Grand potential of free fermions on the sodalite net at T = 1

The infinite sodalite net has sites A to F in each cell (r₁,r₂,r₃). The bonds are A–B, A–C, A–D(1,0,0), A–E(0,0,−1), B–C(0,1,0), B–D, B–F(0,0,−1), C–E, C–F(1,0,0), D–E(0,1,0), D–F, E–F and their translates, where a bare letter means cell 0. Spinless fermions hop with the one-particle matrix h, whose elements are −1 on every bond, with site energies 1 on A and −1 on B, C, D, E, F measured from the chemical potential. With Boltzmann's constant 1, bound W = −1/3 − T ln 2 − Ω, where Ω is the grand potential per site.

Bounds are rounded outwards (lower ones down, upper ones up), and the gaps between them come from the printed numbers.

Over h's eigenvalues ε, Ω = ⟨ε⟩/2 − T⟨ln 2cosh(ε/2T)⟩. So W is the mean of g(x) = ln cosh((1/2)√x) over the spectrum of x = h². As a sum of T ln(1 + x/ν²) over Matsubara frequencies ν, g has derivatives of alternating sign. The largest absolute row sum of h is 5, so x ≤ 25.

Summing the squares in a row of hᵏ gives the diagonal of h²ᵏ.
At A, h²: 5×1² = 5; h⁴: 5² + 2×2² + 8×1² = 41; h⁶: 4×9² + 5² + 14×2² + 16×1² = 421; h⁸: 41² + 2×24² + 8×15² + 4×8² + 14×4² + 16×3² + 8×2² + 8×1² = 5297.
At B, C, D and E, h²: 5×1² = 5; h⁴: 5² + 5×2² + 8×1² = 53; h⁶: 4×11² + 9² + 6² + 4² + 4×3² + 12×2² + 12×1² = 713.
At F, h²: 5×1² = 5; h⁴: 5² + 6×2² + 8×1² = 57; h⁶: 13² + 4×11² + 8×3² + 14×2² + 8×1² = 789; h⁸: 57² + 4×32² + 2×24² + 8×19² + 4×8² + 18×4² + 16×3² + 8×2² + 8×1² = 12113.

For k = 0, 1, …, the moments mₖ = ⟨xᵏ⟩ begin 1, 5, 155/3, 677, 10097, 490895/3, 8420723/3, 150497383/3. The means of (25 − x)xᵏ begin 20, 220/3, 1844/3, 6828, 266380/3, 1283884.

A Gauss, Radau or Lobatto rule replaces the spectrum by a few weighted nodes with the same moments up to order K, fixing none, one or both ends of x's range as nodes. The others are the roots of a polynomial that is orthogonal under the weight which vanishes at those ends. The rule integrates a Hermite interpolant of g, whose remainder has one sign, so rules with a node at 0 give lower bounds and the others upper bounds.
K = 1: Lobatto gives (4/5) g(0) + (1/5) g(25), so W ≥ 0.362.
   Gauss gives g(5), so W ≤ 0.527.
K = 2: Radau gives (16/31) g(0) + (15/31) g(31/3), so W ≥ 0.461.
   Radau gives (15/16) g(11/3) + (1/16) g(25) ≈ 0.377 + 0.113, so W ≤ 0.490.
K = 3: Lobatto gives 0.4500 g(0) + 0.5265 g(461/55) + (161/6855) g(25) ≈ 0 + 0.4255 + 0.0426, so W ≥ 0.4681.
   Gauss, from the roots of 30x² − 471x + 805, gives 0.74160 g(1.9518) + 0.25840 g(13.748) ≈ 0.1679 + 0.3062, so W ≤ 0.4741.
K = 4: Radau, from the roots of 805x² − 17445x + 71268, gives 0.35969 g(0) + 0.50048 g(5.4619) + 0.13983 g(16.209) ≈ 0 + 0.2841 + 0.1870, so W ≥ 0.4711.
   Radau, from the roots of 1945x² − 25730x + 34567, gives 0.67214 g(1.5175) + 0.317305 g(11.7113) + 0.010559 g(25) ≈ 0.12017 + 0.33319 + 0.01915, so W ≤ 0.4726.
K = 5: Lobatto, from the roots of 34567x² − 650972x + 2237827, gives 0.3265 g(0) + 0.47945 g(4.5249) + 0.188996 g(14.3073) + 0.005061 g(25) ≈ 0 + 0.231590 + 0.230691 + 0.009178, so W ≥ 0.47145.
   Gauss, from the roots of 9613x³ − 261843x² + 1691343x − 1436161, gives 0.5637 g(0.9975) + 0.35415 g(8.3898) + 0.08215 g(17.85) ≈ 0.06755 + 0.28646 + 0.11779, so W ≤ 0.47180.
K = 6: Radau, from the roots of 1436161x³ − 46724716x² + 417509976x − 887926729, gives 0.27277721 g(0) + 0.42049749 g(3.0993244) + 0.25214263 g(10.579542) + 0.054582666 g(18.855589) ≈ 0 + 0.145398 + 0.244857 + 0.081379, so W ≥ 0.471634.
   Radau, from the roots of 6849666x³ − 168197021x² + 962045956x − 696722699, gives 0.525867 g(0.844651) + 0.358098334 g(7.36910989) + 0.1136369 g(16.34175) + 0.0023974 g(25) ≈ 0.0536712 + 0.2607987 + 0.1528985 + 0.0043478, so W ≤ 0.471717.

Gaps are relative to the last row's midpoint, W ≈ 0.472, and K = 9 is skipped.
K | W ≥ | W ≤ | gap/W
6 | 0.471634 | 0.471717 | 0.018%
7 | 0.471659 | 0.471682 | 0.0049%
8 | 0.4716716 | 0.4716769 | 0.0011%
10 | 0.47167356 | 0.47167394 | 8.1×10⁻⁵%
These rules and 14 exact moments took 1 s. The high-temperature series begins 5/8 − 155/576 + 677/2880 − 171649/645120 ≈ 0.3249. At K = 8, knowing only x ≤ 50 gives W ≤ 0.4716790, and having no ceiling W ≤ 0.4716815, which multiply the gap by 1.4 and 1.9.

Now reverse the hopping's sign on the A–C bonds.
At A, h²: 5×1² = 5; h⁴: 5² + 2² + 8×1² = 37; h⁶: 2×9² + 2×7² + 5² + 9×2² + 16×1² = 337.
At B and E, h²: 5×1² = 5; h⁴: 5² + 5×2² + 8×1² = 53; h⁶: 4×11² + 9² + 6² + 4² + 4×3² + 6×2² + 12×1² = 689.
At C and D, h²: 5×1² = 5; h⁴: 5² + 4×2² + 8×1² = 49; h⁶: 3×11² + 9² + 7² + 6² + 4×3² + 9×2² + 12×1² = 613.
At F, h²: 5×1² = 5; h⁴: 5² + 5×2² + 8×1² = 53; h⁶: 13² + 2×11² + 2×9² + 8×3² + 9×2² + 8×1² = 689.
The moments become 1, 5, 49, 605, 8385, 372575/3, …, first differing at m₂. With the same K for both models, it takes K = 4 to prove that this lowers Ω, by W ≥ 0.4760 against the old bound, W ≤ 0.4726.